A sum of squares for the XY model on a graph of six sites and nine bonds

Each site has a spin ½ with Pauli matrices X, Y, Z, and a string is a product of these. Enclose the lowest eigenvalue E₀ of
  (a) H = −X₁X₂ − X₁X₃ − 4X₂X₄ − 4X₂X₅ − 4X₃X₄ − 4X₃X₅ − X₄X₅ − X₄X₆ − X₅X₆ − 2Y₁Y₂ − 2Y₁Y₃ − Y₂Y₄ − Y₂Y₅ − Y₃Y₄ − Y₃Y₅ − 2Y₄Y₅ − Y₄Y₆ − Y₅Y₆
  (b) H = −3X₁X₂ − 3X₁X₃ − 3X₂X₄ − 3X₂X₅ − 3X₃X₄ − 3X₃X₅ − 3X₄X₅ − 3X₄X₆ − 3X₅X₆ − 4Y₁Y₂ − 4Y₁Y₃ − 4Y₂Y₄ − 4Y₂Y₅ − 4Y₃Y₄ − 4Y₃Y₅ − 4Y₄Y₅ − 4Y₄Y₆ − 4Y₅Y₆

Bounds are rounded outwards (lower ones down, upper ones up). Unless stated otherwise, percentages come from the rounded numbers as printed.

(a) Giving each term its own lowest eigenvalue, E₀ ≥ −33. The aim is to write the energy as a constant plus squares A†A, whose means cannot be negative. H is unchanged by the site permutations (2 3) and (4 5). Average the ground state over the group that these generate, and write ≃ between operators that then have equal means. Then H ≃ −2X₁X₂ − 16X₂X₄ − X₄X₅ − 2X₄X₆ − 4Y₁Y₂ − 4Y₂Y₄ − 2Y₄Y₅ − 2Y₄Y₆. In A†A, two strings with real coefficients leave a cross term only if they commute, and a relative factor i reverses that. Take
  A₁ = X₄X₆ − 6Y₁Y₂ + 2Y₂Y₄ + Y₄Y₅ + Y₅Y₆ − 5iZ₁Y₂X₃
    A₁†A₁ = 68 − 12Y₁Y₂X₄X₆ − 24Y₁Y₄ − 12Y₁Y₂Y₄Y₅ − 12Y₁Y₂Y₅Y₆ − 60X₁X₃ + 4Y₂Y₅ + 4Y₂Y₄Y₅Y₆ + 2Y₄Y₆ ≃ 68 − 12Y₁Y₂X₄X₆ − 24Y₁Y₄ − 12Y₁Y₂Y₄Y₅ − 12Y₁Y₂Y₄Y₆ − 60X₁X₂ + 4Y₂Y₄ + 4Y₂Y₄Y₅Y₆ + 2Y₄Y₆
  A₂ = 2 − 8Y₂Y₄ + 2Y₅Y₆ − 7iY₂X₃Z₄
    A₂†A₂ = 121 − 32Y₂Y₄ + 8Y₅Y₆ − 32Y₂Y₄Y₅Y₆ − 112X₃X₄ ≃ 121 − 32Y₂Y₄ + 8Y₄Y₆ − 32Y₂Y₄Y₅Y₆ − 112X₂X₄
  A₃ = 10 − 7X₃X₅ − X₄X₆ − 2Y₁Y₃ − 2Y₃Y₄ − Y₄Y₅ − Y₅Y₆
    A₃² = 160 − 140X₃X₅ − 20X₄X₆ − 40Y₁Y₃ − 40Y₃Y₄ − 20Y₄Y₅ − 20Y₅Y₆ + 14X₃X₄X₅X₆ + 4Y₁Y₃X₄X₆ + 8Y₁Y₄ + 4Y₁Y₃Y₄Y₅ + 4Y₁Y₃Y₅Y₆ + 4Y₃Y₅ + 4Y₃Y₄Y₅Y₆ + 2Y₄Y₆ ≃ 160 − 140X₂X₄ − 20X₄X₆ − 40Y₁Y₂ − 36Y₂Y₄ − 20Y₄Y₅ − 18Y₄Y₆ + 14X₂X₄X₅X₆ + 4Y₁Y₂X₄X₆ + 8Y₁Y₄ + 4Y₁Y₂Y₄Y₅ + 4Y₁Y₂Y₄Y₆ + 4Y₂Y₄Y₅Y₆
Let W = 2A₁†A₁ + A₂†A₂ + 6A₃², and compare it with the energy term by term:
operator | coefficient in W | in 60H
X₁X₂ | 2·(−60) = −120 | −120
X₂X₄ | −112 + 6·(−140) = −952 | −960
X₄X₅ | 0 | −60
X₄X₆ | 6·(−20) = −120 | −120
Y₁Y₂ | 6·(−40) = −240 | −240
Y₂Y₄ | 2·4 − 32 + 6·(−36) = −240 | −240
Y₄Y₅ | 6·(−20) = −120 | −120
Y₄Y₆ | 2·2 + 8 + 6·(−18) = −96 | −120
Y₁Y₂X₄X₆ | 2·(−12) + 6·4 = 0 | 0
Y₁Y₄ | 2·(−24) + 6·8 = 0 | 0
Y₁Y₂Y₄Y₅ | 2·(−12) + 6·4 = 0 | 0
Y₁Y₂Y₄Y₆ | 2·(−12) + 6·4 = 0 | 0
Y₂Y₄Y₅Y₆ | 2·4 − 32 + 6·4 = 0 | 0
X₂X₄X₅X₆ | 6·14 = 84 | 0
1 | 2·68 + 121 + 6·160 = 1217 | 0
So 60H ≃ W − 1217 − 8X₂X₄ − 60X₄X₅ − 24Y₄Y₆ − 84X₂X₄X₅X₆. As ⟨W⟩ ≥ 0 and no string's mean exceeds 1 in size, E₀ ≥ (−1217 − 8 − 60 − 24 − 84)/60 = −1393/60 ≥ −23.2167.

For an upper bound, take these blocks side by side (unnormalized, with Z = 1 on ↑):
  4|↑↑⟩ + 5|↑↓⟩ + 5|↓↑⟩ + 4|↓↓⟩ on sites 1 and 2, with ⟨X₁⟩ = ⟨X₂⟩ = 40/41, ⟨Y₁⟩ = ⟨Y₂⟩ = 0, ⟨X₁X₂⟩ = 1, ⟨Y₁Y₂⟩ = 9/41
  3|↑↑↑⟩ + 4|↑↑↓⟩ + 4|↑↓↑⟩ + 4|↑↓↓⟩ + 4|↓↑↑⟩ + 4|↓↑↓⟩ + 4|↓↓↑⟩ + 3|↓↓↓⟩ on sites 3, 4 and 5, with ⟨X₃⟩ = ⟨X₄⟩ = ⟨X₅⟩ = ⟨X₃X₄⟩ = ⟨X₃X₅⟩ = ⟨X₄X₅⟩ = 56/57, ⟨Y₃⟩ = ⟨Y₄⟩ = ⟨Y₅⟩ = 0, ⟨Y₃Y₄⟩ = ⟨Y₃Y₅⟩ = ⟨Y₄Y₅⟩ = 8/57
  |↑⟩ + |↓⟩ on site 6, with ⟨X₆⟩ = 1, ⟨Y₆⟩ = 0
A term's mean is the product of its parts' means in the blocks. This gives ⟨H⟩ = −1 − (40/41)·(56/57) − 4·(40/41)·(56/57) − 4·(40/41)·(56/57) − 4·(56/57) − 4·(56/57) − 56/57 − 56/57 − 56/57 − 2·(9/41) − 8/57 − 8/57 − 2·(8/57) ≤ −21.4338.

Hence −23.2167 ≤ E₀ ≤ −21.4338, a gap of 8.3% of the trial energy's depth below the spectrum's mean (at 0). Numerically (uncertified) E₀ ≈ −22.1463, so the lower bound has 60% of the slack. Of the unrounded lower bound's slack in the ground state, in shares rounded to add up, the squares in turn hold 14%, 7%, 33%, and the leftover terms 46%.

(b) Term by term, E₀ ≥ −63. Average as before. Then H ≃ −6X₁X₂ − 12X₂X₄ − 3X₄X₅ − 6X₄X₆ − 8Y₁Y₂ − 16Y₂Y₄ − 4Y₄Y₅ − 8Y₄Y₆. Take
  A₁ = 5 − X₄X₅ − 3X₄X₆ − Y₄Y₅ − 4Y₅Y₆ + iX₁Z₂Y₄ + iX₁Z₃Y₄ − 2iY₁Z₂X₅ − 2iY₁Z₃X₅
    A₁†A₁ = 62 − 10X₄X₅ − 30X₄X₆ − 10Y₄Y₅ − 40Y₅Y₆ + 6X₅X₆ − 2Z₄Z₅ + 2X₁Z₂Z₄X₅ + 2X₁Z₃Z₄X₅ + 6X₁Z₂Z₄X₆ + 6X₁Z₃Z₄X₆ + 8Y₄Y₆ + 4Y₁Z₂Y₄Z₅ + 4Y₁Z₃Y₄Z₅ + 16Y₁Z₂Z₅Y₆ + 16Y₁Z₃Z₅Y₆ + 10Z₂Z₃ ≃ 62 − 10X₄X₅ − 24X₄X₆ − 10Y₄Y₅ − 32Y₄Y₆ − 2Z₄Z₅ + 4X₁Z₂Z₄X₅ + 12X₁Z₂Z₄X₆ + 8Y₁Z₂Y₄Z₅ + 32Y₁Z₂Z₄Y₆ + 10Z₂Z₃
  A₂ = 6X₃ − 6X₅ + iY₁Z₂ − 4iY₁Z₃ − 2iY₃Z₄ + 2iY₃Z₅ + iY₄Z₅ + 2iZ₄Y₆ + 2iZ₅Y₆
    A₂†A₂ = 106 − 72X₃X₅ − 48Y₁Y₃ + 24Z₃Z₄ − 24Z₃Z₅ − 24Y₃Y₅ − 12Y₄Y₅ − 24Y₅Y₆ − 8Z₂Z₃ − 4Y₁Z₂Y₃Z₄ + 4Y₁Z₂Y₃Z₅ + 2Y₁Z₂Y₄Z₅ + 4Y₁Z₂Z₄Y₆ + 4Y₁Z₂Z₅Y₆ − 8Y₁Z₃Y₄Z₅ − 16Y₁Z₃Z₄Y₆ − 16Y₁Z₃Z₅Y₆ + 4Y₃Y₄ + 4Y₄Y₆ ≃ 106 − 72X₂X₄ − 48Y₁Y₂ − 20Y₂Y₄ − 12Y₄Y₅ − 20Y₄Y₆ − 8Z₂Z₃ − 6Y₁Z₂Y₄Z₅ − 24Y₁Z₂Z₄Y₆
  A₃ = 7Y₂ − 7Y₅ + 3iX₁Z₂ − iX₄Z₅ − 2iZ₅X₆
    A₃†A₃ = 112 − 98Y₂Y₅ − 42X₁X₂ − 14X₄X₅ − 28X₅X₆ − 6X₁Z₂X₄Z₅ − 12X₁Z₂Z₅X₆ + 4X₄X₆ ≃ 112 − 98Y₂Y₄ − 42X₁X₂ − 14X₄X₅ − 24X₄X₆ − 6X₁Z₂Z₄X₅ − 12X₁Z₂Z₄X₆
Let W = 3A₁†A₁ + 4A₂†A₂ + 3A₃†A₃:
operator | in W | in 24H
X₁X₂ | 3·(−42) = −126 | −144
X₂X₄ | 4·(−72) = −288 | −288
X₄X₅ | 3·(−10) + 3·(−14) = −72 | −72
X₄X₆ | 3·(−24) + 3·(−24) = −144 | −144
Y₁Y₂ | 4·(−48) = −192 | −192
Y₂Y₄ | 4·(−20) + 3·(−98) = −374 | −384
Y₄Y₅ | 3·(−10) + 4·(−12) = −78 | −96
Y₄Y₆ | 3·(−32) + 4·(−20) = −176 | −192
Z₄Z₅ | 3·(−2) = −6 | 0
X₁Z₂Z₄X₅ | 3·4 + 3·(−6) = −6 | 0
X₁Z₂Z₄X₆ | 3·12 + 3·(−12) = 0 | 0
Y₁Z₂Y₄Z₅ | 3·8 + 4·(−6) = 0 | 0
Y₁Z₂Z₄Y₆ | 3·32 + 4·(−24) = 0 | 0
Z₂Z₃ | 3·10 + 4·(−8) = −2 | 0
1 | 3·62 + 4·106 + 3·112 = 946 | 0
So 24H ≃ W − 946 − 18X₁X₂ − 10Y₂Y₄ − 18Y₄Y₅ − 16Y₄Y₆ + 6Z₄Z₅ + 6X₁Z₂Z₄X₅ + 2Z₂Z₃. Thus E₀ ≥ (−946 − 18 − 10 − 18 − 16 − 6 − 6 − 2)/24 = −511/12 ≥ −42.5834.

For an upper bound, take these blocks side by side:
  3|↑↑↑⟩ − 4i|↑↑↓⟩ − 4i|↑↓↑⟩ − 5|↑↓↓⟩ − 5i|↓↑↑⟩ − 4|↓↑↓⟩ − 4|↓↓↑⟩ + 3i|↓↓↓⟩ on sites 1, 2 and 3, with ⟨X₂⟩ = ⟨X₃⟩ = 0, ⟨Y₂⟩ = ⟨Y₃⟩ = −32/33, ⟨X₁X₂⟩ = ⟨X₁X₃⟩ = 8/33, ⟨Y₁Y₂⟩ = ⟨Y₁Y₃⟩ = 32/33
  2|↑↑↑⟩ − 3i|↑↑↓⟩ − 3i|↑↓↑⟩ − 3|↑↓↓⟩ − 3i|↓↑↑⟩ − 3|↓↑↓⟩ − 3|↓↓↑⟩ + 2i|↓↓↓⟩ on sites 4, 5 and 6, with ⟨X₄⟩ = ⟨X₅⟩ = 0, ⟨Y₄⟩ = ⟨Y₅⟩ = −30/31, ⟨X₄X₅⟩ = ⟨X₄X₆⟩ = ⟨X₅X₆⟩ = 6/31, ⟨Y₄Y₅⟩ = ⟨Y₄Y₆⟩ = ⟨Y₅Y₆⟩ = 30/31
This gives ⟨H⟩ = −3·(8/33) − 3·(8/33) − 3·(6/31) − 3·(6/31) − 3·(6/31) − 4·(32/33) − 4·(32/33) − 4·(−32/33)·(−30/31) − 4·(−32/33)·(−30/31) − 4·(−32/33)·(−30/31) − 4·(−32/33)·(−30/31) − 4·(30/31) − 4·(30/31) − 4·(30/31) ≤ −37.5816.

Hence −42.5834 ≤ E₀ ≤ −37.5816, a gap of 13% of the trial energy's depth below the spectrum's mean (at 0). Numerically E₀ ≈ −40.1102, so the upper bound has 51% of the slack. The squares hold 23%, 14%, 11%, and the leftover terms 52%.